Replacing the long-range repulsion in a C₁₂H₁₂ non-Kekulé diradical with one square by a short-range lower bound

The molecule is C₁₂H₁₂, with the SMILES [CH2]C=C(C=C)C=CC1=CC([CH2])=C1. Its 12 carbons, numbered in that order, have one π orbital each, and the 12 bonds are 1–2–3–4–5, 6–7–8–9–10–11, 3–6, 8–12 and 10–12. The Hamiltonian is H = −t Σ hᵢⱼ + U Σ nᵢ↑nᵢ↓ + Σ Vᵢⱼ(nᵢ − 1)(nⱼ − 1), where hᵢⱼ = Σσ (c†ᵢσ cⱼσ + h.c.) hops along a bond. Here t = 2.4 eV and U = 11.13 eV. The geometry is idealized as flat, with bonds of 1.4 Å, regular rings, radial bonds from the rings and 120° angles in the chains; 1–2–3–4, 6–3–4–5, 2–3–6–7, 3–6–7–8 and 6–7–8–12 are trans. The last sum has each pair of atoms once. At r Å apart, Vᵢⱼ is the Mataga–Nishimoto form U/(1 + Ur/14.4) rounded to 0.01 eV, which at the shortest distances gives 5.35 eV at 1.40 Å, 4.40 eV at 1.98 Å and 3.87 eV at 2.425 Å.

E₀ is the lowest energy of this finite Pariser–Parr–Pople model with 12 π electrons. How much of the repulsion can a short-range model keep, while staying below it as an operator?

Bounds are rounded outwards (lower ones down, upper ones up), and the uniform repulsion W is rounded down. Errors come from the printed numbers.

Up to one-body terms the repulsion is ½Σᵢⱼ Vᵢⱼnᵢnⱼ, with Vᵢᵢ = U. Some of its rows are:
atom 1: 11.13, 5.35, 3.87, 2.88, 2.62, 3.52, 2.62, 2.27, 2.21, 1.83, 1.59, 1.86
atom 2: 5.35, 11.13, 5.35, 3.87, 3.52, 3.87, 2.88, 2.34, 2.16, 1.82, 1.56, 1.92
atom 3: 3.87, 5.35, 11.13, 5.35, 3.87, 5.35, 3.87, 2.88, 2.49, 2.09, 1.74, 2.29
atom 4: 2.88, 3.87, 5.35, 11.13, 5.35, 3.87, 3.52, 2.62, 2.19, 1.93, 1.62, 2.19
atom 5: 2.62, 3.52, 3.87, 5.35, 11.13, 2.88, 2.62, 2.09, 1.81, 1.62, 1.40, 1.81
atom 6: 3.52, 3.87, 5.35, 3.87, 2.88, 11.13, 5.35, 3.87, 3.28, 2.59, 2.09, 2.83

Put xᵢ = nᵢ − 1, so that Σxᵢ = 0; all eigenvalues below are on such neutral vectors. If V − W is positive semidefinite on them, dropping ½x·(V − W)x can only lower the energy. This is Onsager's argument, and it leaves the repulsion W and a one-body potential. The simpler model's ground state, tried in the full H, also gives an upper bound. A uniform on-site W can be as large as V's least eigenvalue, 4.577 eV, whose charge pattern is (0.09, −0.23, 0.42, −0.26, 0.10, −0.35, 0.34, −0.44, 0.30, −0.30, 0.07, 0.26). With W = 4.57 eV, the dropped term's mean in H's numerical ground state is spread over V's eigenvectors as follows.

eigenvalue v | ⟨x²⟩ along it | ½(v − 4.57)⟨x²⟩
4.577 | 0.5096 | 0.002
4.695 | 0.4778 | 0.030
5.142 | 0.4381 | 0.125
5.577 | 0.4565 | 0.230
5.736 | 0.3937 | 0.230
6.707 | 0.2877 | 0.307
6.742 | 0.2561 | 0.278
7.916 | 0.1826 | 0.305
10.201 | 0.0748 | 0.211
10.738 | 0.1169 | 0.361
19.125 | 0.0307 | 0.223

A small semidefinite program then chooses, for each of three ranges, a W that is positive semidefinite on neutral vectors and makes that mean nearly least, and V − W ⪰ 0 is checked exactly after rounding. The longest-ranged W is not shown. The table has each entry where some W isn't 0.

atom or pair | V | W on-site | W up to one bond
1 | 11.13 | 6.52 | 7.47
2 | 11.13 | 3.94 | 6.38
3 | 11.13 | 4.41 | 5.74
4 | 11.13 | 4.09 | 6.60
5 | 11.13 | 6.55 | 7.67
6 | 11.13 | 4.43 | 5.77
7 | 11.13 | 5.21 | 5.92
8 | 11.13 | 3.77 | 5.76
9 | 11.13 | 5.59 | 6.73
10 | 11.13 | 3.62 | 5.76
11 | 11.13 | 7.03 | 7.22
12 | 11.13 | 5.81 | 6.27
1–2 | 5.35 | 0 | 1.32
2–3 | 5.35 | 0 | 0.63
3–4 | 5.35 | 0 | 0.67
3–6 | 5.35 | 0 | 0.63
4–5 | 5.35 | 0 | 1.57
6–7 | 5.35 | 0 | 0.58
7–8 | 5.35 | 0 | 0.73
8–9 | 5.35 | 0 | 0.85
8–12 | 5.35 | 0 | 0.69
9–10 | 5.35 | 0 | 0.74
10–11 | 5.35 | 0 | 1.07
10–12 | 5.35 | 0 | 0.56

Each interacting model's energy is certified by Barta's inequality in Lieb's cone of spin-reflection-positive states, in about 5.6 s. The best determinant found, with Sᶻ = 1, gives −18.516 eV, which is 2.054 eV above the last row's upper bound. Errors are measured from that bound, as shares of this correlation energy.

W | largest eigenvalue of V − W | dropped term's mean in H's state | Σ⟨nᵢ↑nᵢ↓⟩ in the simpler model | E₀ ≥ | E₀ ≤ | lower bound's error
none (Hartree) | 19.13 | 9.670 | degenerate | −34.026 | – | 655%
uniform on-site | 14.56 | 2.302 | 1.92 | −23.212 | −20.144 | 129%
on-site | 14.22 | 1.762 | 1.83 | −22.572 | −20.269 | 97%
up to one bond | 11.03 | 0.756 | 1.71 | −21.389 | −20.496 | 40%
up to two bonds | 8.31 | 0.448 | 1.67 | −21.044 | −20.541 | 23%
all of V | 0.00 | 0.000 | 1.61 | −20.571 | −20.570 | –

Cutting V off in the fluctuations x, while keeping the one-body potential, isn't safe. Taking U alone or U and the bonds' Vᵢⱼ as W leaves least eigenvalues of −6.55 and −7.69 eV in V − W, and gives energies of about −14.201 and −20.461 eV, both above E₀.